The 1sσ level of PO²²⁺ at R = 0.08 bohr

An electron in ℝ³ has H = −½Δ − 15/r_A − 8/r_B in atomic units, with A and B fixed 0.08 apart. In ξ = (r_A+r_B)/0.08 and η = (r_B−r_A)/0.08, 1sσ has axial angular momentum m = 0, no node in ξ and no node in η. We enclose the 1sσ eigenvalue E.

Bounds are rounded outwards (lower ones down, upper ones up). Gaps and percentages come from the printed numbers, unless stated otherwise.

At R = 0 the level is the 1s state of charge 23, at −529/2. At large R, 1sσ becomes A's n = 1 parabolic state with n₁ = 0, n₂ = 0, at −225/2.

With E = −(625/2)p², 2r_Ar_B(H−E) splits into
X = −∂(ξ²−1)∂ + p²(ξ²−1) − 1.84ξ on ξ > 1 and Y = −∂(1−η²)∂ + p²(1−η²) − 0.56η on |η| < 1.
Let α be X's lowest eigenvalue, and β Y's lowest. Both grow with p, and they cancel at the p of 1sσ. So any p and λ with α ≥ λ ≥ −β prove E ≥ −(625/2)p², and the reverse inequalities prove the reverse.

For a lower bound take p = 0.81 and λ = −0.37, and put ν = 1.84/2p = 92/81 and x = 1.62(ξ−1). Expand in Laguerre functions, f = e^(−x/2) Σ cₖLₖ(x). X is the diagonal 3.24(k+1/2) − ν(ν−1) − 1.84, plus D†D with D = x d/dx + x/2 − 11/81. D†D is a sum of squares that link neighbouring k. Dropping the squares that reach k ≥ 2 can only lower X + 0.37. It leaves a diagonal tail ≥ 6.47 and this form, exact in the proof and rounded here:
−0.004245c₀² + 3.236c₁² + (0.1358c₀ + c₁)².
Gaussian elimination, here and below on the exact form, gives the pivots 0.0142 (c₀), 2.94 (c₁). Each negative one counts an eigenvalue under λ, and with no negative pivot, α ≥ −0.37.

On series Σ (2l+1)uₗPₗ(η) of Legendre polynomials, Y − 0.37 has the form Σ [(2l+1)(l²+l−0.93)uₗ² + 0.56(l+1)(uₗ−uₗ₊₁)² + 0.6561(l+1)(l+2)(uₗ−uₗ₊₂)²/(2l+3)]. Dropping the squares that reach l ≥ 4 leaves a tail ≥ 19.07 and this symmetric 4×4 band matrix:
l | diagonal | to l+1 | to l+2 | pivot
0 | 0.0674 | −0.56 | −0.4374 | 0.0674
1 | 5.677 | −1.12 | −0.7873 | 1.02
2 | 28.59 | −1.68 | – | 3.69
3 | 79.96 | – | – | 71.6
With no negative pivot, β ≥ 0.37 and E ≥ −(625/2)(0.81)² ≥ −205.1.

For an upper bound keep every square, but set the coefficients with k ≥ 2 or l ≥ 4 to zero, which can only raise α and β. At p = 0.805, λ = −0.37 and ν = 8/7, X + 0.37 gives
−0.02327c₀² + 3.197c₁² + (0.1429c₀ + c₁)² + (−0.8571c₁)²,
which is about −0.0028 at (c₀, c₁) = (1, 0), so α < −0.37. Y − 0.37 gives Σ [(2l+1)(l²+l−0.93)uₗ² + 0.56(l+1)(uₗ−uₗ₊₁)² + 0.648025(l+1)(l+2)(uₗ−uₗ₊₂)²/(2l+3)], which is about −0.60 at (u₀, u₁, u₂, u₃) = (36, 4, 1, 0). So β < 0.37 and E < −202.5.

Keeping N Laguerre and L Legendre terms, and tuning p, gives these bounds on E. The spreads are the distances between the two bounds on α, and on β, at the true p.
N | L | α spread | β spread | lower | upper | gap/(−E) | time
0 | 0 | – | – | −396 | none | – | 6 ms
2 | 2 | 0.0007 | 0.4 | −277 | −202 | 37% | 6 ms
2 | 4 | 0.0007 | 0.0004 | −203.78 | −203.65 | 0.064% | 8 ms
3 | 6 | 6×10⁻⁵ | 3×10⁻⁸ | −203.6855 | −203.6785 | 0.0034% | 7 ms
4 | 6 | 8×10⁻⁶ | 3×10⁻⁸ | −203.68141 | −203.68045 | 0.00047% | 7 ms
5 | 6 | 1×10⁻⁶ | 3×10⁻⁸ | −203.68089 | −203.68071 | 8.8×10⁻⁵% | 7 ms
6 | 6 | 3×10⁻⁷ | 3×10⁻⁸ | −203.680803 | −203.680764 | 1.9×10⁻⁵% | 8 ms
8 | 6 | 2×10⁻⁸ | 3×10⁻⁸ | −203.6807823 | −203.6807766 | 2.8×10⁻⁶% | 7 ms
The first row, with no squares, solves 2p + 0.92/p − 0.8464/p² = 2.4. With long cuts but one whole group of squares omitted, the bound is −275 without p²(1−η²) (35% too low), −266 without 0.56(1−η) (31% too low) and −205.3 without D†D (0.79% too low).

Uncertified, the eigenfunctions of X and Y for 1sσ have ⟨ξ⟩ = 1.657, ⟨ξ²⟩ = 3.168, ⟨η⟩ = 0.206 and ⟨η²⟩ = 0.366. So ⟨1/r_A⟩ = 25(1.657 + 0.206)/(3.168 − 0.366) = 16.6, ⟨1/r_B⟩ = 25(1.657 − 0.206)/(3.168 − 0.366) = 12.9. Their unrounded values give ⟨−½Δ⟩ = 149 and, by the virial theorem, dE/dR = 681.

Changing the number of η nodes from 0, cuts that reach a gap of 0.01% before rounding give:
level | ξ, η nodes | p | N | L | E
1sσ | 0, 0 | 0.81 | 3 | 5 | [−203.69, −203.67]
2pσ | 0, 1 | 0.48 | 3 | 5 | [−72.504, −72.501]
3dσ | 0, 2 | 0.31 | 3 | 5 | [−29.689, −29.688]
4fσ | 0, 3 | 0.23 | 4 | 6 | [−16.572, −16.571]
5gσ | 0, 4 | 0.18 | 5 | 7 | [−10.590, −10.589]